6 repelling beads joined by 6 springs

Classical beads a to f move in three dimensions. Each of the springs ab, bc, bf, cd, cf, de has the energy r²/2, and each of the 15 pairs of beads adds 1/r², r being their distance. Springs can cross. Enclose the lowest energy E₀.

Bounds are rounded outwards (lower ones down, upper ones up), the best c down, and energies in other dimensions up. Gaps come from the printed bounds.

For any w > 0, 1/r² ≥ m(w) − wr²/2 with m = √(2w), and equality at w = 2/r⁴. Giving each pair a weight w leaves Σ m(w) plus a quadratic form in the positions, with the matrix Ω = L − L(w), where L is the springs' graph Laplacian and L(w) that of the weights. So Ω ⪰ 0 proves E₀ ≥ Σ m(w).

Equal weights. The degrees are 1, 3, 3, 2, 1, 2, and det(λ − L) = λ(λ⁵ − 12λ⁴ + 52λ³ − 98λ² + 76λ − 18). Its lowest nonzero root, 0.41309, must cover the eigenvalue 6w of L(w), so w = 0.06884 (rounded down) and E₀ ≥ 5.56.

Paths. There are 6, 5, 3, 1 pairs at graph distances D = 1, 2, 3, 4. Try w = c/D⁴. By Cauchy–Schwarz a pair's r² is at most D times the sum of r² along a shortest path, so it loads each spring there by c/D³, shared equally among such paths. The loads, divided by c, are
cd: 1 + 3/8 + 3/27 + 1/64 = 1.5017
bc: 1 + 2/8 + 2/27 + 1/64 = 1.3397
ab: 1 + 2/8 + 1/27 + 1/64 = 1.3027
de: 1 + 1/8 + 2/27 + 1/64 = 1.2147
cf: 1 + 1/8 + 1/27 = 1.162
bf: 1 + 1/8 = 1.125
Loads up to 1 keep Ω ⪰ 0, so c ≈ 0.6659. The unrounded c gives m ≈ 1.1540, 0.2885, 0.1282, 0.0721 and E₀ ≥ 8.82. Testing Ω directly allows c = 0.7422, for 9.31.

Free weights. E is convex in the Gram matrix of the beads, so its minimum in 5 dimensions is easy to find, and its unrounded distances give the best w, here rounded down.
pairs | D | r | w | m
ab | 1 | 1.277 | 0.752 | 1.226377
bc | 1 | 1.300 | 0.7 | 1.183216
bf | 1 | 1.215 | 0.917 | 1.354253
cd | 1 | 1.334 | 0.632 | 1.124278
cf | 1 | 1.227 | 0.883 | 1.328909
de | 1 | 1.245 | 0.832 | 1.289961
ac | 2 | 2.530 | 0.0487 | 0.312090
af | 2 | 2.366 | 0.0637 | 0.356931
bd | 2 | 2.583 | 0.0449 | 0.299666
ce | 2 | 2.579 | 0.0452 | 0.300666
df | 2 | 2.442 | 0.0562 | 0.335261
ad | 3 | 3.719 | 0.0104 | 0.144222
be | 3 | 3.815 | 0.00944 | 0.137405
ef | 3 | 3.649 | 0.0112 | 0.149666
ae | 4 | 4.900 | 0.00346 | 0.083187
Ω has the diagonal 0.122, 0.577, 0.691, 0.425, 0.099, 0.069, and exact elimination finds only the positive pivots 0.122, 0.07, 0.107, 0.04, 0.0003. So E₀ ≥ 9.6260. Weights of 14 digits (<0.01 s) give 9.6297903, and with the best of 150 descents in 3D,
9.6297903 ≤ E₀ ≤ 9.6297904.

Relative to the upper bound, the gap is 42% with equal weights, 8.4% with paths, 3.3% with the best c and under 0.0001% with free weights. The relaxed optimum spans 2 dimensions (numerically), with Σx² = 15.9, 1.86 along its principal axes. In a ground state the form ½ Σ Ω_ij x_i·x_j of the 14-digit weights can't exceed their gap, 1×10⁻⁷. Past its lowest 3, the eigenvalues of that Ω exceed 0.22, so the squared distances from a plane sum to at most 1×10⁻⁶. In 1D the best found is 10.447.